An off-centre donor in a parabolic well

The confinement has ω_z = 0.25. In effective atomic units and without spin, H = ½p² + 0.03125(z − 2)² − 1/r. Enclose E, the second level with L_z = m = 2, in the 3D continuum.

Bounds, including intermediate ones, are rounded outwards (lower ones down, upper ones up). Gaps and percentages come from the printed numbers.

Expanded, H = H₀ − 1/r with H₀ = ½p² + 0.03125z² − 0.125z + 0.125. Its spectrum in the sector starts at E₀ = 0.5·0.25 = 0.125.

Dropping the harmonic terms leaves the Coulomb level n = 4, so E ≥ −1/32. Giving 0.285p² to the attraction puts its level n = 4 at −0.03125/0.57. Then H₀ − 0.285p² starts at 0.125·√0.43 ≥ 0.08196. Together, E ≥ 0.02713.

To prove E ≥ ε, show that H − ε has at most one negative eigenvalue. For a share t of the kinetic energy, write H − ε = [t(p² + λ²)/2 − 1/r] + W. The bracket is diagonal in the Sturmians, which are Coulomb functions with the common exponent λ and ⟨1/r⟩ = 1. Its entries are tλn − 1, with n = radial nodes + ℓ + 1, so only the first few are negative. If W ≥ 0, then W ≥ WP(PWP)⁻¹PW for any projector P (Aronszajn), and with P on a few Sturmians that leaves a finite matrix.

Now P takes all Sturmians with n ≤ N. The upper bound is Rayleigh–Ritz's in the same shells, with its own λ, and both are checked in interval arithmetic.
N | functions | λ | t | lower | upper | gap/binding | seconds, given λ
4 | 3 | 0.45 | 0.53 | 0.032 | 0.43 | 11 | 0.02
5 | 6 | 0.65 | 0.31 | 0.038 | 0.30 | 7.1 | 0.02
7 | 15 | 0.8 | 0.19 | 0.051 | 0.20 | 4.0 | 0.02
9 | 28 | 0.6 | 0.25 | 0.063 | 0.153 | 2.4 | 0.04
12 | 55 | 0.8 | 0.14 | 0.071 | 0.115 | 1.2 | 0.04
16 | 105 | 0.8 | 0.123 | 0.077 | 0.101 | 0.65 | 0.09
22 | 210 | 0.6 | 0.18 | 0.0807 | 0.0916 | 0.30 | 0.1
30 | 406 | 1 | 0.071 | 0.0841 | 0.0888 | 0.13 | 0.4
38 | 666 | 1.2 | 0.048 | 0.0867 | 0.0882 | 0.041 | 1
The binding energy obeys 0.0368 ≤ E₀ − E ≤ 0.0383, and relative gaps use its lower end. The earlier lower bounds fall short of the best upper one by 325% (free atom) and 166% (shared kinetic energy).

Keeping only the lowest angular momenta, at N = 22 and the same λ, with t searched afresh:
max ℓ | its weight in ψ at N = 38 (uncertified) | lower | upper
2 | 0.3817 | 0.035 | 0.47
3 | 0.0575 | 0.037 | 0.30
4 | 0.1501 | 0.053 | 0.27
5 | 0.0489 | 0.055 | 0.20
6 | 0.0841 | 0.063 | 0.19

The best Ritz function's moments (uncertified) are ⟨1/r⟩ ≈ 0.0706, ⟨x² + y²⟩ ≈ 369, ⟨z²⟩ ≈ 5.89 and ⟨z⟩ ≈ 1.97.

Other levels, bounded the same way:
sector | level | lower | upper | level − E ≥ | ≤
m = 0 | 1 | −0.369624 | −0.369622 | −0.457824 | −0.456322
m = 1 | 1 | −0.017667 | −0.017666 | −0.105867 | −0.104366
m = 2 | 1 | 0.055883 | 0.055917 | −0.032317 | −0.030783